40 particles with the Coulomb repulsion 1/r in a periodic 3D cell

40 identical classical particles lie in a periodic cell of volume 40, which is a cube. They and their images interact by v(r) = 1/r, in a uniform neutralizing background. Enclose e₀, the least value of the energy per particle e.

Bounds are rounded outwards (lower ones down, upper ones up) after allowing for numerical error, which can move even a round value. Gaps come from the printed bounds.

The edges are 3.42, 3.42, 3.42, and the wave exp(2πik·x) with indices (n₁ n₂ n₃) has k² = q/11.696, where q = n₁² + n₂² + n₃². Take Ewald's split v = s + w with s = erfc(√π r)/r, and let a hat denote the Fourier transform. Then e = b + ½ Σ s(r) + ½ Σ m ŵ(k). The first sum is over a particle's partners and images, averaged over particles, and the second over k ≠ 0, with m = |Σ exp(2πik·x)|²/1600. The constant is b = [−ŝ(0) − w(0)]/2 = −1.5. Both sums are nonnegative, so e₀ ≥ −1.5001.

A Bravais lattice fits if its reciprocal basis has integer indices with determinant ±40. The best found are:
basis | q | first three r (partners) | ½ Σ s | ½ Σ m ŵ | e, at most
(1 2 3) (1 −2 3) (3 2 −1) | 14, 14, 14 | 1.081 (4), 1.147 (8), 1.529 (4) | 0.0267 | 0.0297 | −1.4436
(0 3 2) (3 2 0) (1 −3 2) | 13, 13, 14 | 0.986 (2), 1.071 (2), 1.125 (2) | 0.03049 | 0.03303 | −1.4364
(2 −2 −2) (2 2 −2) (1 0 4) | 12, 12, 17 | 0.967 (2), 1.108 (4), 1.209 (4) | 0.03171 | 0.03495 | −1.4333
(1 −1 −3) (3 −2 1) (3 2 1) | 11, 14, 14 | 1.047 (4), 1.081 (4), 1.297 (4) | 0.0310 | 0.0357 | −1.4333
None of 304 numerical descents beats the first.

Following Delsarte and Yudin, move a function g(x) = Σ g_k cos(2πk·x)/40 from the first sum to the second. Both stay nonnegative if g lies below s summed over images and g_k ≥ −ŵ(k), and the bound rises by [g₀ − g(0)]/2. Linear programs find g, and Taylor bounds on boxes prove the inequality. Gaps are relative to the 0.0564 between b and the upper bound. Unused waves have g_k = 0, so their ½ Σ m ŵ is dropped, which is listed for the best trial on the same scale. The relaxed (dual) optimum can give an unused wave an impossible m ≤ −0.002, and the first with k² < 5.5 is named.
q up to | waves | lower bound | gap | dropped | violated | seconds
4 | 32 | −1.4969 | 95% | 53% | m(2 1 0) = −0.35 | 0.2
8 | 92 | −1.4823 | 69% | 53% | m(2 2 1) = −0.22 | 0.4
14 | 250 | −1.4644 | 37% | 8.7% | m(3 3 1) = −0.056 | 0.6
27 | 618 | −1.4470 | 6.0% | under 0.1% | m(4 3 2) = −0.087 | 1.4
42 | 1188 | −1.4461 | 4.4% | under 0.1% | m(6 3 0) = −0.013 | 6.9
57 | 1838 | −1.4461 | 4.4% | under 0.1% | – | 12
So −1.4461 ≤ e₀ ≤ −1.4436.

Some waves of the best certificate, with m averaged over those related by symmetry (uncertified; 0 means zero within the solvers' tolerance):
indices | number | q | k | ŵ | ŵ + g_k | m, relaxed | m, trial
(1 0 0) | 6 | 1 | 0.292 | 2.85 | 2.87 | 0 | 0
(1 1 0) | 12 | 2 | 0.414 | 1.09 | 1.10 | 0 | 0
(1 1 1) | 8 | 3 | 0.506 | 0.554 | 0.551 | 0 | 0
(2 1 0) | 24 | 5 | 0.654 | 0.194 | 0.180 | 0 | 0
(2 1 1) | 24 | 6 | 0.716 | 0.124 | 0.106 | 0 | 0
(2 2 0) | 12 | 8 | 0.827 | 0.0543 | 0.0372 | 0 | 0
(2 2 1) | 24 | 9 | 0.877 | 0.0369 | 0.0210 | 0 | 0
(3 0 0) | 6 | 9 | 0.877 | 0.0369 | 0.0213 | 0 | 0
(3 1 0) | 24 | 10 | 0.925 | 0.0254 | 0.0114 | 0 | 0
(3 1 1) | 24 | 11 | 0.970 | 0.0176 | 0.0055 | 0 | 0
(2 2 2) | 8 | 12 | 1.013 | 0.0124 | 0.0022 | 0 | 0
(3 2 0) | 24 | 13 | 1.054 | 0.00872 | 0.00066 | 0 | 0
(3 2 1) | 48 | 14 | 1.094 | 0.00619 | 0 | 0.14 | 0.17
(4 0 0) | 6 | 16 | 1.170 | 0.00316 | 0 | 0.18 | 0.33
(3 2 2) | 24 | 17 | 1.206 | 0.00228 | 0 | 0.090 | 0
(4 1 0) | 24 | 17 | 1.206 | 0.00228 | 0 | 0.11 | 0
(3 3 0) | 12 | 18 | 1.241 | 0.00164 | 0 | 0.11 | 0
(4 1 1) | 24 | 18 | 1.241 | 0.00164 | 0.00022 | 0 | 0
(3 3 1) | 24 | 19 | 1.275 | 0.00119 | 0.00032 | 0 | 0
(4 2 0) | 24 | 20 | 1.308 | 0.000865 | 0.00033 | 0 | 0.17
Over all waves, and from unrounded values, the trial's ½ Σ (ŵ + g_k) m is 36% of the gap, with 28% from (4 2 0), and its pairs' s − g is the rest.

The infinite bcc crystal has e = −1.4442. That lies within the enclosure, so no frustration is proved.